The mixture A₃B in a one-dimensional trap, with contact forces

Three bosons A of mass 4 and one particle B of mass 3 move in ℝ, each with p²/2m + ½mx² (ħ = ω = 1). A pair at distance r has V = δ(r) for AA and V = 4δ(r) for AB. E is the ground-state energy.

Bounds, including those on the pairs' levels, are rounded outwards (lower ones down, upper ones up). The gap and its percentage come from the printed numbers.

The total mass is 12 + 3 = 15. Post's identity makes H − 1/2 a sum of pair terms ½wp² + ½kr² + V, with k = mm′/15 and w = (m + m′)²/(15mm′). For gδ(r) the lowest level is η√(wk), where 2Γ(¾ − η/2)/Γ(¼ − η/2) = −γ and γ = g/(w³k)^¼.
pair | number | k | w | √(wk) | γ | η | level ≥
AA | 3 | 16/15 | 4/15 | 0.53333 | 2.65165 | 1.15839 | 0.6178
AB | 3 | 4/5 | 49/180 | 0.4667 | 11.22 | 1.4032 | 0.6548
So E ≥ 0.5 + 3 × 0.6178 + 3 × 0.6548 = 4.3178.

The internal kinetic energy of A₃ can be reshared, since any normalized mix of pᵢ − P/N, pⱼ − P′/N′ and two species' relative momentum is conjugate to r, with P and P′ their total momenta. A share s from N bosons of total mass M gives like pairs w = 4s/M, and n unlike pairs √w = Σ√(s(N − 1)²/Mn) + √((M + M′)²/15MM′n). A gives 0.65 (was 4/5) to AA and 0.35 (was 1/5) to AB (10 ms to optimize).
pair | w, rounded down | √(wk) | γ | η | level ≥
AA | 0.65 × 1/3 ≥ 0.21666 | 0.48073 | 3.09855 | 1.19654 | 0.5752
AB | [√(0.35 × 1/9) + √(5/36)]² ≥ 0.32476 | 0.5097 | 9.8314 | 1.3903 | 0.7086
Now E ≥ 0.5 + 3 × 0.5752 + 3 × 0.7086 = 4.3514.

From above take exp(−½Σar²), with a = 0.51 for AA and 0.12 for AB. A pair has ⟨r²⟩ = (1/2)R and ⟨δ⟩ = 1/√(πR), where R is its resistance in a network of conductances a. Modes within A have stiffness 3 × 0.51 + 1 × 0.12 = 1.65. Energies are rounded up.
pair | R | (1/4)a(1/m + 1/m′) | (1/4)kR | ⟨V⟩ | all such pairs
AA | 2/1.65 ≈ 1.2121 | 0.0638 | 0.3233 | 0.5125 | 2.6988
AB | (2/3)/1.65 + 1/0.3600 ≈ 3.182 | 0.0175 | 0.6364 | 1.2652 | 5.7573
With the centre of mass, E ≤ 8.9561.

So 4.3514 ≤ E ≤ 8.9561. The gap 4.6047 is 86% of the trial state's Σ|⟨V⟩| = 5.33, and resharing gained little. Gaussians of the unrounded widths overshoot the reshared levels by totals of 0.9159 for AA and 3.6555 for AB, leaving 0.0333 for the trial state's extra kinetic energy and rounding.

Changing only AB gives:
V for AB | A's share to AB | Post | reshared | upper
−4δ(r) | 0.997 | −85.808 | −47.563 | −18.904
2δ(r) | 0.29 | 4.195 | 4.207 | 6.871
8δ(r) | 0.38 | 4.384 | 4.434 | 12.292